Two-dimensional H⁻ in a cavity of radius 0.8: a lower bound from the local energy, built term by term

Electrons 1 and 2 move in the xy plane around a fixed nucleus of charge 1. Their distances from it are a and b, and from each other u, and ∇ acts on the coordinates of both. A hard wall confines them to a ≤ 0.8 and b ≤ 0.8. E is the ground-state energy. In atomic units
  H = −∇²/2 + V, with V = −1/a − 1/b + 1/u.
A large variational calculation gives E ≈ 2.4432 (computed). The task is to prove a lower bound without a basis set.

Use Hylleraas's coordinates s = a + b, t = a − b and u. Let p = ab, and let c = (a² + b² − u²)/(2ab) be the cosine of the angle at the nucleus. So V = 1/u − s/p, and the configurations are |t| ≤ u ≤ s, with a ≤ 0.8 and b ≤ 0.8. The lowest state is unique and has no nodes, so it is a function of s, t and u that is even in t. With Δ = ∇²,
  |∇s|² = 2, |∇t|² = 2, |∇u|² = 2, ∇s·∇t = 0, ∇s·∇u = s(1 − c)/u, ∇t·∇u = t(1 + c)/u, Δs = s/p, Δt = −t/p, Δu = 2/u.

The local energy of φ = exp(−S) is
  W = Hφ/φ = V + ΔS/2 − |∇S|²/2.
For any state ψ of this form, integration by parts gives ⟨ψ|H − W|ψ⟩ = ∫|∇ψ − ψ∇φ/φ|²/2 ≥ 0, so E ≥ inf W (Barta's inequality). Here S must be finite inside the region. It may have cusps, but no kink across a surface, which would add a delta function to W. W is concave in the coefficients of S, so optimizing them is a convex problem with one constraint for each configuration, and only a few constraints are active. Adding a multiple of f to S changes W at the rate Δf/2 − ∇S·∇f. It can raise the best bound by at most its coefficient times the sum of these rates, weighted by the active constraints' Lagrange multipliers. Limits are for ε → 0⁺. Where W diverges, the constraint is that its leading coefficient is not negative, and the rates are those of that coefficient. The rates use the printed coefficients. Multipliers and optimized values are only computed. The multipliers add up to 1, apart from those where W diverges, and negligible ones are left out. “Proved” means that W ≥ the bound, with its denominators cleared, was verified rigorously for all configurations by Bernstein subdivision. Proved bounds are rounded down, and the gaps and their percentages come from the bounds and E as printed.

Start with S = αs + βu + γ(ln(0.64 − a²) + ln(0.64 − b²)), for which
  W = (β + 1)/u − β² + (α − 2)s/(2p) − 2γ/(0.64 − a²) − 2γa²/(0.64 − a²)² − 2γ/(0.64 − b²) − 2γb²/(0.64 − b²)² − (α − γa/(0.64 − a²) − γb/(0.64 − b²))² − (γb/(0.64 − b²) − γa/(0.64 − a²))² − βs(1 − c)(α − γa/(0.64 − a²) − γb/(0.64 − b²))/u − βt(1 + c)(γb/(0.64 − b²) − γa/(0.64 − a²))/u.
With γ = −0.6, β = −0.4 and α = 2, E ≥ 0 is proved, which leaves a gap of 2.4 to the computed E.
At the optimum, the active constraints are:
  (1) s = 0.97, t = 0, u = 0.44 (54° apart as seen from the nucleus): multiplier 1
  (2) s = 0.3 + ε, t = 0.3, u = 0.3 (electron 2 at the nucleus, in line on the same side of the nucleus): εW → α − 2, multiplier 4.4
Constraint (1) lies on t = 0, where
  W = −β²(s² − u²)/s² + 2(α − 2)/s + (β + 1)/u − 400γ/(64 − 25s²) − 10000γs²/(64 − 25s²)² − (α + βu/s − 100γs/(64 − 25s²))².

Each new term comes from a scan of simple ones, with constants sized from the variational wave function. Every candidate in turn is added, with all the coefficients roughly optimized, and one is picked by how much of the gap it closes, with a penalty for a long Δf. The other candidates shown are sampled afterwards, favouring those that gain, but leaving out any that beat it or nearly tie. Pairs of the candidates shown are tried too, though some may be skipped. A pair is kept only if it looks clearly better than those tried that include the term picked and have no tiny coefficient. The search also tries dropping a term that it added earlier, or changing any constant in it. These tries are reported only when they are adopted.

Round 1. About 90 candidates are tried for a term δf, including these:
  f = ln(1 + a) + ln(1 + b), Δf = 1/(a(1 + a)) − 1/(1 + a)² + 1/(b(1 + b)) − 1/(1 + b)².
  f = t²/s, Δf = 4/s + 4t²/s³ − 3t²/(sp).
  f = t²/(0.2 + u), Δf = 4/(0.2 + u) − 2t²/(p(0.2 + u)) − 2t²(3 + 2c)/(u(0.2 + u)²) + 4t²/(0.2 + u)³.
  f = (s² + t²)², Δf = 48(s² + t²).
  f = s²u, Δf = 2s²(3 − 2c)/u + 4u + 2s²u/p.
One more from the sample is left out, because its weighted sum of rates is unreliable.
With all the coefficients optimized again:
  f | rates at (1), (2) | weighted sum | best δ | bound
  ln(1 + a) + ln(1 + b) | −3.5, 1 | 0.9 | 2.1 | 1.16
  t²/s | 2.1, −3 | −11 | −0.095 | 0.78
  t²/(0.2 + u) | 3.1, −1.2 | −2.2 | no gain (meaning under about 1% of what is left to gain)
  (s² + t²)² | −1.2, 0 | −1.2 | −0.071 | 0.04
  s²u | −1.2, 0.18 | −0.41 | no gain
Keep ln(1 + a) + ln(1 + b), so that S = αs + βu + γ(ln(0.64 − a²) + ln(0.64 − b²)) + δ(ln(1 + a) + ln(1 + b)).
With δ = 2, γ = −1, β = −0.23 and α = 0.05, E ≥ 1.14 is proved, which leaves a gap of 1.3.
At the optimum, the active constraints are:
  (1) s = 0.588, t = 0.42, u = 0.42 (in line on the same side of the nucleus): multiplier 0.74
  (2) s = 0.67, t = 0, u = 0.61 (131° apart as seen from the nucleus): multiplier 0.26
  (3) s = 1.6 − ε, t = 0, u = ε (electrons 1 and 2 together, both at the wall): ε²W → −4γ² − 4γ, multiplier 0.43

Round 2. About 90 candidates are tried for a term ηf, including these:
  f = u²/(2 + s)³, Δf = 8/(2 + s)³ − 12s(1 − c)/(2 + s)⁴ − 3su²/(p(2 + s)⁴) + 24u²/(2 + s)⁵.
  f = t²/(s + u), Δf = 4/(s + u) − 2t²/(p(s + u)) − 2t²(3 + 2c)/(u(s + u)²) − st²/(p(s + u)²) + 4st²(1 − c)/(u(s + u)³) + 8t²/(s + u)³.
  f = u²/(2 + s), Δf = 8/(2 + s) − 4s(1 − c)/(2 + s)² − su²/(p(2 + s)²) + 4u²/(2 + s)³.
  f = s²u.
  f = u²/(0.1 + s²), Δf = 8/(0.1 + s²) − 8s²(1 − c)/(0.1 + s²)² − 4u²/(0.1 + s²)² − 2s²u²/(p(0.1 + s²)²) + 16s²u²/(0.1 + s²)³.
  f = t²/(0.2 + u)², Δf = 4/(0.2 + u)² − 2t²/(p(0.2 + u)²) − 4t²(3 + 2c)/(u(0.2 + u)³) + 12t²/(0.2 + u)⁴.
  f = ln(0.5 + s − u), Δf = −2/(u(0.5 + s − u)) + s/(p(0.5 + s − u)) − 4/(0.5 + s − u)² + 2s(1 − c)/(u(0.5 + s − u)²).
With all the coefficients optimized again:
  f | rates at (1), (2), (3) | weighted sum | best η | bound
  u²/(2 + s)³ | 0.17, −0.14, 0 | 0.089 | 3.9 | 1.42
  t²/(s + u) | −4.6, 1.6, 0 | −3.0 | −0.20 | 1.65
  u²/(2 + s) | 1.1, −0.79, 0 | 0.61 | 0.86 | 1.49
  s²u | 1.6, 0.48, 0 | 1.3 | 0.064 | 1.23
  u²/(0.1 + s²) | 9.3, −3.7, 0 | 5.9 | 0.048 | 1.38
  t²/(0.2 + u)² | −17, 3.0, 0 | −12 | −0.028 | 1.41
  ln(0.5 + s − u) | −4.8, 0.86, 0 | −3.3 | −0.12 | 1.44
Keep t²/(s + u), so that S = αs + βu + γ(ln(0.64 − a²) + ln(0.64 − b²)) + δ(ln(1 + a) + ln(1 + b)) + ηt²/(s + u).
With η = −0.2, δ = 1.1, γ = −0.99, β = −0.34 and α = 0.69, E ≥ 1.57 is proved, which leaves a gap of 0.87.
The search went further, but those steps are left out, as each gained little or was not proved.

In all, S = 0.69s − 0.34u − 0.99(ln(0.64 − a²) + ln(0.64 − b²)) + 1.1(ln(1 + a) + ln(1 + b)) − 0.2t²/(s + u)
gives E ≥ 1.57. The gap is 36% of the first one.